LiH³⁺ along a magnetic field of 4.7e9 T

Nuclei of charges 3 and 1 are fixed on the z axis at −0.025 and 0.025, at distances r₁ and r₂ from the electron. In atomic units the nonrelativistic electron has H = ½(p + A)² − 10000 − 3/r₁ − 1/r₂, with A = 10000(−y, x, 0), so B = 20000, and the lowest Landau level is at 0. In the 3D continuum, enclose E, the lowest level with L_z = 0.

Bounds, including those on constants and percentages, are rounded outwards (lower ones down, upper ones up), as are the least and greatest depths. Gaps and percentages come from the printed numbers.

A share 0.04 of p²/2 holds the united charge's level n = 1 at −8/0.04, and lowers the Landau level by 10000(1 − √0.96) ≈ 202.04, so E ≥ −403.

The Landau level n costs 20000n. Let Vₙ(z) be the attraction's element between levels 0 and n. A unit charge at the origin has V₀ = 100·g, with ζ = 100·|z| and g = √π exp(ζ²) erfc ζ. That peaks at √(10000π) ≤ 178, where (Vₙ/V₀)² = 1/4, 9/64 and 25/256 for n = 1, 2, 3, and falls as 1/|z| − 0.00005/|z|³. On n ≥ 1, a computed matrix norm gives 1/r ≤ 1.61n√B, so the attraction uses at most 4·1.61/√20000 ≤ 0.046 of those levels' cost. Completing the square on them puts E between the lowest levels of the 1D wells V₀ (of all the nuclei) and
  W = V₀ + Y/0.954,  Y = Σ Vₙχₙ over all n ≥ 1.
Freezing z gives χₙ = Vₙ/(20000n), and Schur's test allows the smoothed χₙ = (20000n + ½p_z²)⁻¹Vₙ. The table's Y is summed from unrounded Vₙ.
z | axial attraction | V₀ | V₁ | V₂ | frozen Y | smoothed Y
−0.025 | ∞ | 551 | 266 | 200 | 6.2 | 3.2
0 | 160 | 149 | 8.84 | 1.3 | 0.0040 | 0.0060
0.025 | ∞ | 236 | 89.7 | 67 | 0.70 | 0.36
0.0275 | 457 | 193 | 52.7 | 32 | 0.18 | 0.15
0.03 | 255 | 163 | 32.7 | 17 | 0.063 | 0.067
0.035 | 150 | 125 | 14.3 | 5.0 | 0.011 | 0.015
0.045 | 92.9 | 87.7 | 4.12 | 0.73 | 8.6e-4 | 0.0013
0.075 | 50.0 | 49.5 | 0.504 | 0.020 | 1.3e-5 | 1.4e-5
0.225 | 17.0 | 17.0 | 0.0158 | 4.6e-5 | 1.2e-8 | 1.2e-8

A well of given area binds most as a delta function. With V₀ ≤ min(178, 1/distance) per unit charge, V₀'s part above 120 has area at most 8 ln(712/120), and the frozen term adds 0.046, making 14.3 at most. So E ≥ −120 − 14.3²/2 ≥ −223.

The nodes of u″ = −q²u, q² = 2(depth + ε), count the levels below ε. Take ε = −157 with the frozen W's greatest depth in each step, and ε = −82 with V₀'s least. Start from u′/u = 13.7 and 12.8, for the depths 63.4 and 0 further left, and carry q and u′/u unrounded.
z | greatest | q | final u′/u | least | q | final u′/u
−0.08 to −0.06 | 94.5 | 11.2i | 12.7 | 63.1 | 6.15i | 10.8
−0.06 to −0.043 | 163 | 3.46 | 10.3 | 94.1 | 4.92 | 8.78
−0.043 to −0.035 | 245 | 13.3 | 8.20 | 162 | 12.6 | 7.00
−0.035 to −0.03 | 347 | 19.5 | 6.04 | 243 | 17.9 | 5.20
−0.03 to −0.026 | 500 | 26.2 | 3.21 | 345 | 22.9 | 3.03
−0.026 to −0.023 | 558 | 28.3 | 0.791 | 450 | 27.1 | 0.809
−0.023 to −0.019 | 453 | 24.3 | −1.58 | 323 | 22.0 | −1.12
−0.019 to −0.013 | 325 | 18.3 | −3.64 | 226 | 17.0 | −2.87
−0.013 to 0 | 227 | 11.8 | −5.75 | 149 | 11.6 | −4.81
0 to 0.02 | 175 | 6.00 | −7.32 | 138 | 10.6 | −7.85
0.02 to 0.026 | 237 | 12.6 | −8.66 | 174 | 13.6 | −9.40
0.026 to 0.04 | 218 | 11.0 | −11.8 | 102 | 6.32 | −11.5
0.04 to 0.06 | 103 | 10.4i | −12.6 | 62.5 | 6.24i | −13.9
Beyond 0.06 the depths 62.7 and 0 add a node if u′/u < −13.7 and −12.8. With 0 and 1 nodes, −157 ≤ E ≤ −82.

With fine steps, and χ₁ to χ_N smoothed and used in the trial f(z)(|0⟩ + Σχₙ|n⟩):
N | lower | upper | gap/binding | seconds
0 | −117.06 | −116.81 | 0.21% | 0.5
1 | −117.014 | −116.930 | 0.072% | 0.5
3 | −117.003 | −116.962 | 0.035% | 0.5
10 | −116.999 | −116.974 | 0.021% | 0.6
40 | −116.998 | −116.977 | 0.018% | 0.5
Relative gaps use the electron's binding energy at the best upper bound, 116.977, or about 3180 eV. The adiabatic approximation, which keeps V₀ alone, has its level between −116.821 and −116.812. So the fine steps account for a gap of at most 0.0077%, and that approximation misses between 0.13% and 0.16% of the binding. The binding energy is overstated 3.4 times by the shared kinetic energy and 1.91 times by the delta-well inequality.

The adiabatic state has ⟨V₀⟩ ≈ 160, ⟨z⟩ ≈ −0.015 and √⟨z²⟩ ≈ 0.0613 (uncertified), and rms distance from the axis √(2/20000) ≈ 0.0100.

At spacing R the nuclei repel with 3/R:
R | E from | to | total from | to
0.0125 | −129.03 | −129.00 | 110.97 | 111.00
0.025 | −125.46 | −125.43 | −5.46 | −5.43
0.0375 | −121.23 | −121.20 | −41.23 | −41.20
0.05 | −117.00 | −116.97 | −57.00 | −56.97
0.075 | −109.53 | −109.50 | −69.53 | −69.50
0.1 | −103.75 | −103.72 | −73.75 | −73.72
0.2 | −92.72 | −92.69 | −77.72 | −77.69
These points don't bracket a minimum. A lone Li²⁺ with L_z = 0 has its lowest level between −86.20 and −86.18, below every total here.